22 free fermions in a floor plan of eight rectangles

· A · · ·
B C D E F
G H · · ·

The lettered columns are 3, 1, 2, 1 and 2 wide, and the rows, from the top, 3, 1 and 2 high. Spinless fermions fill the lowest 22 levels λₙ of the continuum −∇² in their union, which has hard walls. Bound each level and the total energy. Do these levels obey Pólya's conjecture?

Bounds are rounded outwards (lower ones down, upper ones up), and the levels' ratios to Pólya's bound are rounded down. Gaps and percentages come from the printed bounds.

With area 20, the Li–Yau bound on the sum is 2π×22²/20 ≥ 152.0. Cutting the region into rectangles, and freeing each side that isn't entirely wall, lowers every level. A rectangle's levels are π² times the sum of (half-waves/length)² along x and y:

piece | size | hard on | levels/π²
A | 1×3 | left, right, top | 1 + (1/6)² = 37/36; 1 + (1/2)² = 5/4; 1 + (5/6)² = 61/36; too high: 1 + (7/6)² = 85/36
BG | 3×3 | left, bottom, top | (1/6)² + (1/3)² = 5/36; (1/2)² + (1/3)² = 13/36; (1/6)² + (2/3)² = 17/36; (1/2)² + (2/3)² = 25/36; (5/6)² + (1/3)² = 29/36; (1/6)² + 1 = 37/36; (5/6)² + (2/3)² = 41/36; (1/2)² + 1 = 5/4; (7/6)² + (1/3)² = 53/36; (5/6)² + 1 = 61/36; too high: (1/6)² + (4/3)² = 65/36
C | 1×1 | no side | 0 + 0 = 0; 0 + 1 = 1; 1 + 0 = 1; too high: 1 + 1 = 2
DEF | 5×1 | right, bottom, top | (1/10)² + 1 = 101/100; (3/10)² + 1 = 109/100; (1/2)² + 1 = 5/4; (7/10)² + 1 = 149/100; too high: (9/10)² + 1 = 181/100
H | 1×2 | right, bottom | (1/2)² + (1/4)² = 5/16; (1/2)² + (3/4)² = 13/16; too high: (1/2)² + (5/4)² = 29/16

Hard partitions raise every level:

piece | size | levels/π²
A | 1×3 | 1 + (1/3)² = 10/9; 1 + (2/3)² = 13/9; 1 + 1 = 2; too high: 1 + (4/3)² = 25/9
BCGH | 4×3 | (1/4)² + (1/3)² = 25/144; (1/2)² + (1/3)² = 13/36; (1/4)² + (2/3)² = 73/144; (3/4)² + (1/3)² = 97/144; (1/2)² + (2/3)² = 25/36; (3/4)² + (2/3)² = 145/144; (1/4)² + 1 = 17/16; 1 + (1/3)² = 10/9; (1/2)² + 1 = 5/4; 1 + (2/3)² = 13/9; (3/4)² + 1 = 25/16; (5/4)² + (1/3)² = 241/144; (1/4)² + (4/3)² = 265/144; 1 + 1 = 2; too high: (5/4)² + (2/3)² = 289/144
DEF | 5×1 | (1/5)² + 1 = 26/25; (2/5)² + 1 = 29/25; (3/5)² + 1 = 34/25; (4/5)² + 1 = 41/25; 1 + 1 = 2; too high: (6/5)² + 1 = 61/25

Crouzeix–Raviart levels μₙ on triangles of diameter at most h give 1/λₙ ≤ 1/μₙ + (0.1893h)² (Liu). This proves λ₂₅ ≥ 21.3, which lets the Lehmann–Goerisch method turn 24 piecewise polynomial Ritz functions into lower bounds. Level by level, there are four lower bounds and two upper ones:

n | ≥ cut | ≥ enclosing 9×6 box | ≥ Liu | ≥ Lehmann | ≤ Ritz | ≤ partitioned
1 | 0 | 0.39 | 1.68 | 1.6897 | 1.6898 | 1.72
2 | 1.37 | 0.76 | 3.43 | 3.4591 | 3.4592 | 3.57
3 | 3.08 | 1.21 | 4.84 | 4.8769 | 4.8770 | 5.01
4 | 3.56 | 1.37 | 6.03 | 6.1133 | 6.1134 | 6.65
5 | 4.66 | 1.58 | 6.68 | 6.7291 | 6.7292 | 6.86
6 | 6.85 | 2.19 | 8.45 | 8.5792 | 8.5794 | 9.94
7 | 7.95 | 2.22 | 10.10 | 10.2138 | 10.2140 | 10.27
8 | 8.01 | 2.58 | 10.17 | 10.2886 | 10.2887 | 10.49
9 | 9.86 | 2.95 | 10.53 | 10.6514 | 10.6515 | 10.97
10 | 9.86 | 3.04 | 10.66 | 10.7893 | 10.7895 | 10.97
11 | 9.96 | 3.32 | 11.12 | 11.2609 | 11.2610 | 11.45
12 | 10.14 | 3.56 | 11.52 | 11.6651 | 11.6653 | 12.34
13 | 10.14 | 4.14 | 12.50 | 12.6766 | 12.6768 | 13.43
14 | 10.75 | 4.41 | 12.98 | 13.1538 | 13.1540 | 14.26
15 | 11.24 | 4.50 | 13.71 | 13.9142 | 13.9144 | 14.26
16 | 12.33 | 4.66 | 14.65 | 14.8535 | 14.8538 | 15.43
17 | 12.33 | 4.87 | 15.21 | 15.4480 | 15.4486 | 16.19
18 | 12.33 | 5.48 | 16.11 | 16.3764 | 16.3772 | 16.52
19 | 14.53 | 5.48 | 16.60 | 16.8899 | 16.8910 | 18.17
20 | 14.70 | 5.51 | 17.53 | 17.8608 | 17.8628 | 19.74
21 | 16.72 | 6.24 | 17.98 | 18.3021 | 18.3037 | 19.74
22 | 16.72 | 6.33 | 19.36 | 19.7308 | 19.7376 | 19.74

Below, bracketing sums the cut and partitioned columns, and the finer Liu row and the last row sum theirs. The other rows are separate runs. Rows with a polynomial degree use Lehmann–Goerisch and Ritz, on meshes that are plain or graded towards the re-entrant corners. Liu's totals are compared with the last upper bound.

method | size | total ≥ | total ≤ | gap/upper | time
bracketing | 5 and 3 pieces | 207 | 268 | 23% | –
Liu, h = 0.56 | 482 edges | 209.7 | – | 18% | 60 ms
Liu, h = 0.14 | 8120 edges | 251.8 | – | 1.5% | 1.2 s
degree 2 | 139 functions | no bound, as Ritz value 24 is 23.36 | 274.4 | – | 10 ms
degree 3 | 337 functions | 247.4 | 257.1 | 3.8% | 40 ms
degree 3, graded | 679 functions | 250.5 | 256.5 | 2.3% | 60 ms
degree 5, graded | 2931 functions | 255.522 | 255.538 | 0.0063% | 0.2 s

Pólya's λₙ ≥ 4πn/20 holds for all 22: in order, the levels are at least 2.68, 2.75, 2.58, 2.43, 2.14, 2.27, 2.32, 2.04, 1.88, 1.71, 1.62, 1.54, 1.55, 1.49, 1.47, 1.47, 1.44, 1.44, 1.41, 1.42, 1.38, 1.42 times as high. Summed, it would give 158.9, or 62% of the last upper bound.